Sharing the kinetic energy among the terms of the potential −1/r^(3/2) + r² + r³

In the continuum in three dimensions, H = −∇² + V(r) (ħ = 1, mass ½), with V(r) = −1/r^(3/2) + r² + r³. Bound the lowest level E for ℓ = 0, ℓ = 4 and ℓ = 6 by splitting H into three one-term problems. Errors, in brackets, are relative to the kinetic energy.

Bounds are rounded outwards (lower ones down, upper ones up), and the scaled levels ε are rounded down. Errors come from the printed numbers.

Give each term a share x of T = −∇². The lowest level of a sum is at least the sum of the lowest levels, which by scaling are ε/x³ for −1/r^(3/2), √x ε for r² and x^(3/5) ε for r³. Each ε is the level for coefficients of unit size. It depends on λ, where the centrifugal term is (λ² − ¼)/r². For r², ε = 2 + 2λ. Validated node counts bound ε from below in the other cases. The best shares make ⟨T⟩ equal in the pieces' own ground states. Next, λ²/r² can have its own shares y, so that a piece's kinetic part is proportional to x(−d²/dr² − 1/(4r²)) + yλ²/r², and its own λ is λ√(y/x). The best y make the pieces agree on ⟨1/r²⟩ too. Moments are uncertified, as is a piece's slack, which is its energy in the true state minus its lowest level. Errors are measured from the middle of the true level's interval.

For ℓ = 0, λ = 0.5, and the true level has 1.8492 < E < 1.8493, ⟨T⟩ ≈ 4.18 and ⟨1/r²⟩ ≈ 8.11. With ε = −0.29863, 3 and 3.45056, equal shares give −8.063 + 1.732 + 1.785, or E ≥ −4.55 (153%), and ⟨T⟩ ≈ 72.6, 2.60 and 3.21. Shares 0.684, 0.134 and 0.182 give −0.933 + 1.098 + 1.241, or E ≥ 1.40 (11%), with ⟨T⟩ ≈ 4.09, 4.10 and 4.09, and ⟨1/r²⟩ ≈ 9.87, 5.46 and 5.16. With both kinds of share:
term | x | y | own λ | ε | level | ⟨1/r²⟩ | share of slack
−1/r^(3/2) | 0.43 | 0.8809 | 0.71565 | −0.0748662 | −0.942 | 8.75 | 61%
r² | 0.23 | 0.0523 | 0.23843 | 2.47685 | 1.188 | 8.75 | 11%
r³ | 0.34 | 0.0668 | 0.22163 | 2.73677 | 1.433 | 8.75 | 28%
This sums to E ≥ 1.67 (4.3%), so y removes 60% of the error. The radial function exp(−½r/b) has ⟨H⟩ ≈ 0.25/b² − 0.443113/b^(3/2) + 12b² + 60b³. At b = 0.23 that is 4.726 − 4.017 + 0.635 + 0.730, so E ≤ 2.08 (5.5%). The radial function exp(−½(r/b)^1.3) has ⟨H⟩ ≈ 0.588991/b² − 0.794947/b^(3/2) + 4.23379b² + 11.6675b³. At b = 0.378 that is 4.1222 − 3.4206 + 0.6049 + 0.6302, so E ≤ 1.937 (2.1%).

For ℓ = 4, λ = 4.5, and the true level has 18.066221 < E < 18.066222, ⟨T⟩ ≈ 10.7 and ⟨1/r²⟩ ≈ 0.430. With ε = −0.00000809249, 11 and 15.5358, equal shares give −0.0002 + 6.35 + 8.04, or E ≥ 14.3 (35%), and ⟨T⟩ ≈ 0.00197, 9.53 and 14.5. Shares 0.0388, 0.262 and 0.6992 give −0.1385 + 5.6305 + 12.5341, or E ≥ 18.026 (0.38%), with ⟨T⟩ ≈ 10.7, 10.7 and 10.8, and ⟨1/r²⟩ ≈ 0.491, 0.434 and 0.426. With both kinds of share:
term | x | y | own λ | ε | level | ⟨1/r²⟩
−1/r^(3/2) | 0.0049 | 0.0437 | 13.439 | −0.0000000153282 | −0.13029 | 0.430
r² | 0.24 | 0.268 | 4.7553 | 11.5105 | 5.63897 | 0.429
r³ | 0.7551 | 0.6883 | 4.2963 | 14.8613 | 12.55624 | 0.430
This sums to E ≥ 18.0649 (0.012%), so y removes 97% of the error. The radial function r⁴ exp(−½(r/b)^2.1) has ⟨H⟩ ≈ 6.2776223/b² − 0.347864/b^(3/2) + 4.820603b² + 11.255417b³. At b = 0.764 that is 10.754952 − 0.520918 + 2.813767 + 5.019283, so E ≤ 18.06709 (0.0081%).

For ℓ = 6, λ = 6.5, and the true level has 25.946265 < E < 25.946266, ⟨T⟩ ≈ 15.2 and ⟨1/r²⟩ ≈ 0.309. With ε = −0.00000101928, 15 and 22.4001, equal shares give −0.00003 + 8.66 + 11.59, or E ≥ 20.2 (38%), and ⟨T⟩ ≈ 0.000248, 13.0 and 20.9. Shares 0.0212, 0.244 and 0.7348 give −0.1070 + 7.4095 + 18.6188, or E ≥ 25.921 (0.17%), with ⟨T⟩ ≈ 15.1, 15.2 and 15.2, and ⟨1/r²⟩ ≈ 0.340, 0.311 and 0.307. With both kinds of share:
term | x | y | own λ | ε | level | ⟨1/r²⟩
−1/r^(3/2) | 0.0031 | 0.0229 | 17.666 | −0.00000000308096 | −0.103419 | 0.314
r² | 0.22 | 0.248 | 6.9013 | 15.8025 | 7.412030 | 0.309
r³ | 0.7769 | 0.7291 | 6.2969 | 21.6845 | 18.636677 | 0.309
This sums to E ≥ 25.94528 (0.0065%), so y removes 96% of the error. The radial function r⁶ exp(−½(r/b)^2.2) has ⟨H⟩ ≈ 9.8926/b² − 0.295381/b^(3/2) + 5.69248b² + 14.18972b³. At b = 0.807 that is 15.19020 − 0.40745 + 3.70722 + 7.45752, so E ≤ 25.9475 (0.0081%).